A donor in a parabolic dot

The confinement has ω_x = 0.25, ω_y = 0.5 and ω_z = 1. In effective atomic units and without spin, H = ½p² + 0.03125x² + 0.125y² + ½z² − 1/r. Enclose E, the lowest level with odd parity under x → −x, odd parity under y → −y and even parity under z → −z, in the 3D continuum.

Bounds, including intermediate ones, are rounded outwards (lower ones down, upper ones up), and each ε up to which W ≥ 0 is proved is rounded down. Gaps and percentages come from the printed numbers.

Expanded, H = H₀ − 1/r with H₀ = ½p² + 0.03125x² + 0.125y² + ½z². Its normal modes have Ω = 0.25 along x, with one quantum of 0.25 for the odd parity; Ω = 0.5 along y, with one quantum of 0.5 for the odd parity; Ω = 1 along z. So its spectrum in the sector starts at E₀ = 1.625.

Dropping the harmonic terms leaves the Coulomb level n = 3, so E ≥ −1/18. Giving 0.12p² to the attraction puts its level n = 3 at −(1/18)/0.24. Then H₀ − 0.12p² starts at 1.625·√0.76 ≥ 1.4166. Together, E ≥ 1.1851. From above, the trial function r² e^(−λr) with nℓ, abs(m) = 3d, 2 has ⟨H⟩ = 0.5λ² − (1/3)λ + 1.9375/λ², and λ = 1.5 gives E ≤ 1.4862.

To prove E ≥ ε, show that H − ε has no negative eigenvalue. For a share t of the kinetic energy, write H − ε = [t(p² + λ²)/2 − 1/r] + W. The bracket is diagonal in the Sturmians, which are Coulomb functions with the common exponent λ and ⟨1/r⟩ = 1. Its entries are tλn − 1, with n = radial nodes + ℓ + 1, so only the first few are negative. If W ≥ 0, then W ≥ WP(PWP)⁻¹PW for any projector P (Aronszajn), and with P on a few Sturmians that leaves a finite matrix. For one function φ, with w = ⟨s, Wφ⟩ on each Sturmian s, the determinant changes sign, so that one negative eigenvalue is lifted, if ⟨φ, Wφ⟩ + Σw²/(tλn − 1) < 0. Sturmians left out of a table have w = 0.

Take t = 0.166, λ = 1.8 and ε = 1.214. Then H₀ − 0.083p² starts at 1.625·√0.834 ≥ 1.4840. That is at least ε + tλ²/2 = 1.48292, so W ≥ 0. For the single Sturmian φ with nℓ, abs(m) = 3d, 2,
  Wφ = [4.5036/r − 2.834 + 0.03125x² + 0.125y² + ½z²]φ.
The table has each operator's element between s and φ at λ = 1. By scaling, w is their sum with the weights −2.834/1.8 ≈ −1.57444, 0.03125/1.8³ ≈ 0.00535837, 0.125/1.8³ ≈ 0.0214335 and 0.5/1.8³ ≈ 0.0857339, plus 4.5036 for s = φ.
s (nℓ, abs(m)) | overlap | x² | y² | z² | w | tλn − 1 | w²/(tλn − 1)
3d, 2 | 3 | 18 | 18 | 6 | 0.7769 | −0.1036 | −5.826
4d, 2 | −√6/2 | −9√6 | −9√6 | −3√6 | 0.7076 | 0.1952 | 2.565
5d, 2 | 0 | 18√21/7 | 18√21/7 | 6√21/7 | 0.6525 | 0.494 | 0.8619
5g, 4 | 0 | 15 | −15 | 0 | −0.2411 | 0.494 | 0.1177
5g, 2 | 0 | −15√7/7 | −15√7/7 | 30√7/7 | 0.8202 | 0.494 | 1.362
6d, 2 | 0 | −9√14/14 | −9√14/14 | −3√14/14 | −0.1332 | 0.7928 | 0.02238
6g, 4 | 0 | −3√10/2 | 3√10/2 | 0 | 0.07625 | 0.7928 | 0.0073
6g, 2 | 0 | 3√70/14 | 3√70/14 | −3√70/7 | −0.2594 | 0.7928 | 0.08487
The last column and ⟨φ, Wφ⟩ = 0.7769 add up to −0.028 < 0. That lifts the bracket's only negative entry, so E ≥ 1.214.

A mixture φ = Σ c·s does better, at t = 0.14, λ = 2 and ε = 1.222. Then H₀ − 0.07p² starts at 1.625·√0.86 ≥ 1.5069. That covers ε + tλ²/2 = 1.502. With ⟨X⟩ for ⟨s, Xφ⟩ at λ = 2,
  w = ⟨s, Wφ⟩ = 1.72·n·c − 3.222⟨1⟩ + 0.03125⟨x²⟩ + 0.125⟨y²⟩ + 0.5⟨z²⟩.
s (nℓ, abs(m)) | c | ⟨1⟩ | ⟨x²⟩ | ⟨y²⟩ | ⟨z²⟩ | w | tλn − 1 | w²/(tλn − 1)
3d, 2 | 20 | 34.2866 | 64.2341 | 64.2341 | 18.1042 | 11.817 | −0.16 | −872.76
4d, 2 | −7 | −25.3120 | −98.0407 | −98.0407 | −25.9294 | 5.1117 | 0.12 | 217.75
5d, 2 | −1 | 4.0479 | 68.600 | 68.600 | 15.650 | −3.0986 | 0.4 | 24.003
5g, 4 | 0 | 0 | 63.034 | −63.034 | 0 | −5.9094 | 0.4 | 87.303
5g, 2 | −2 | −5.00000 | −35.0748 | −35.0748 | 28.8996 | 7.8794 | 0.4 | 155.21
6d, 2 | 0 | 1.2247 | −19.316 | −19.316 | −2.0191 | −7.9737 | 0.68 | 93.500
6g, 4 | 0 | 0 | −33.249 | 33.249 | 0 | 3.1171 | 0.68 | 14.289
6g, 2 | 0 | 1.5811 | 23.239 | 23.239 | −7.3457 | −5.1361 | 0.68 | 38.793
7d, 2 | 0 | 0 | −1.2993 | −1.2993 | −1.9062 | −1.1561 | 0.96 | 1.39
7g, 4 | 0 | 0 | 2.4186 | −2.4186 | 0 | −0.22674 | 0.96 | 0.0536
7g, 2 | 0 | 0 | −5.4650 | −5.4650 | −5.7565 | −3.7322 | 0.96 | 14.510
7i, 4 | 0 | 0 | −8.5488 | 8.5488 | 0 | 0.80145 | 0.96 | 0.669
7i, 2 | 0 | 0 | 6.24318 | 6.24318 | −12.4864 | −5.2677 | 0.96 | 28.905
8d, 2 | 0 | 0 | 1.3025 | 1.3025 | 0.64251 | 0.52477 | 1.24 | 0.222
8g, 4 | 0 | 0 | 1.6295 | −1.6295 | 0 | −0.15277 | 1.24 | 0.0188
8g, 2 | 0 | 0 | 0.14257 | 0.14257 | 2.4959 | 1.2702 | 1.24 | 1.30
8i, 4 | 0 | 0 | 2.2848 | −2.2848 | 0 | −0.21420 | 1.24 | 0.0370
8i, 2 | 0 | 0 | −1.6686 | −1.6686 | 3.3371 | 1.4078 | 1.24 | 1.60
Here Σ cw = 187.9 and the last column sums to −193.2. Their total is negative, so E ≥ 1.222.

Now P takes all Sturmians with n ≤ N. The upper bound is Rayleigh–Ritz's in the same shells, with its own λ, and both are checked in interval arithmetic.
N | functions | λ | t | lower | upper | gap/binding | seconds, given λ
3 | 1 | 1.7 | 0.178 | 1.214 | 1.49 | 0.70 | 0.01
4 | 2 | 1.4 | 0.22 | 1.219 | 1.42 | 0.51 | 0.008
5 | 5 | 1.9 | 0.1502 | 1.2268 | 1.278 | 0.13 | 0.02
7 | 14 | 1.9 | 0.1491 | 1.2298 | 1.2395 | 0.025 | 0.02
9 | 30 | 2.5 | 0.09948 | 1.23117 | 1.2328 | 0.0041 | 0.03
12 | 70 | 2.5 | 0.09942 | 1.231419 | 1.231527 | 2.7e-4 | 0.07
16 | 168 | 2.5 | 0.09941 | 1.2314355 | 1.2314418 | 1.6e-5 | 0.3
22 | 440 | 4 | 0.04461 | 1.231440292 | 1.231440345 | 1.3e-7 | 1
The binding energy obeys 0.393559655 ≤ E₀ − E ≤ 0.393559708, and relative gaps use its lower end. The earlier lower bounds fall short of the best upper one by 327% (free atom), 12% (shared kinetic energy), 4.4% (one-function projection) and 2.4% (mixture).

Keeping only the lowest angular momenta, at N = 16 and the same λ, with t searched afresh:
max ℓ | its weight in ψ at N = 22 (uncertified) | lower | upper
2 | 0.88171 | 1.217 | 1.39
4 | 0.10644 | 1.2294 | 1.257
6 | 0.01068 | 1.23113 | 1.2354
8 | 0.00106 | 1.231394 | 1.23198
10 | 1.1e-4 | 1.231426 | 1.231509

At N = 16 and λ = 2.5, a small t leaves more Sturmians with tλn < 1, and a large t makes W ≥ 0 fail sooner:
t | 1/(tλ) | W ≥ 0 is proved up to ε = | lower
0.01 | 40.0 | 1.5856 | none found
0.02 | 20.0 | 1.5461 | none found
0.05 | 8.00 | 1.4276 | 1.231376
0.09941 | 4.02 | 1.23145 | 1.2314355
0.19 | 2.11 | 0.8687 | 0.868

The best Ritz function's moments (uncertified), with the first trial's in brackets, are ⟨1/r⟩ ≈ 0.417 (0.500), ⟨x²⟩ ≈ 4.52 (2.67), ⟨y²⟩ ≈ 2.70 (2.67) and ⟨z²⟩ ≈ 0.483 (0.889).

Other levels, bounded the same way:
sector | level | lower | upper | level − E ≥ | ≤
even in x, even in y, even in z | 1 | −0.15331 | −0.15330 | −1.38476 | −1.38474
even in x, even in y, odd in z | 1 | 1.23001 | 1.23008 | −0.00144 | −0.00136
odd in x, even in y, even in z | 1 | 0.62627 | 0.62628 | −0.60518 | −0.60516

Varying a factor on the confining frequencies:
factor | E₀ | binding at least | at most
0.3 | 0.4875 | 0.22653 | 0.22655
0.7 | 1.1375 | 0.33312 | 0.33313
1 | 1.625 | 0.39355 | 0.39356
1.4 | 2.275 | 0.46141 | 0.46142